Ground state of 3 logarithmic charges on the half-line x > −3 beside 2 fixed charges

3 classical unit charges move on the half-line x > −3, with the pair energy −ln|x − x′|. Each also has the energy U(x) = x − (1/2) ln|x + 3| − 3 ln|x|, from a uniform field, a charge 1/2 fixed at −3 and a charge 3 fixed at 0. Find the lowest energy E₀, and how many charges lie on each side of 0.

Bounds, including the cost of any other n, are rounded outwards (lower ones down, upper ones up). Gaps come from the printed bounds.

With the order fixed, and the number n of charges left of 0, every term is convex, so the energy lies above its tangent plane and a stationary point is that sector's minimum. Following Stieltjes, let y = Π(x − x_i). The force on x_i from the other mobile charges is y″/(2y′), and must equal U′ = 1 − (1/2)/(x + 3) − 3/x. So (x² + 3x)y″ + (−2x² + x + 18)y′ vanishes at all 3 zeros of y, and is a multiple of y. The leading power fixes the factor as −6x + λ, with λ still free.

Moving −6xy to the left leaves a tridiagonal eigenvalue problem for λ:
1 ↦ 6x
x ↦ 4x² + x + 18
x² ↦ 2x³ + 4x² + 42x
x³ ↦ 9x³ + 72x²
The leading minors of λ minus this matrix, by the three-term recursion, are
λ
λ² − λ − 108
λ³ − 5λ² − 272λ + 432
λ⁴ − 14λ³ − 371λ² + 3024λ + 11664

The last has 4 real roots. Each gives a y with a different n, as isolating its zeros in interval arithmetic shows, so every sector is covered. Σx and E use the unrounded zeros.
λ | Σx | zeros | n | E, at least
−16.654 | 12.827 | 1.894, 3.932, 7.002 | 0 | −5.4121
−2.939 | 5.97 | −2.789, 2.832, 5.927 | 1 | −11.7883
10.174 | −0.587 | −2.872, −2.297, 4.583 | 2 | −14.005913
23.42 | −7.21 | −2.908, −2.514, −1.787 | 3 | −12.3255
Each sector attains its E, so −14.005913 ≤ E₀ ≤ −14.005912, with n = 2. Any other n costs at least 1.6 more. For n = 2, y ≈ x³ + 0.5869x² − 17.09x − 30.24.

Cluster bounds, for comparison. Averaging over all subsets of m charges, E is 6/(m(m − 1)) times the mean energy of a subset in the weaker field tU, with t = (m − 1)/2. The same equation gives a subset's minimum. The last column is the gap per pair, relative to the unit coupling.
m | t | best positions | minimum | factor | lower bound | gap
2 | 1/2 | −2.787, 4.54 | −5.04035 | 3 | −15.122 | 37%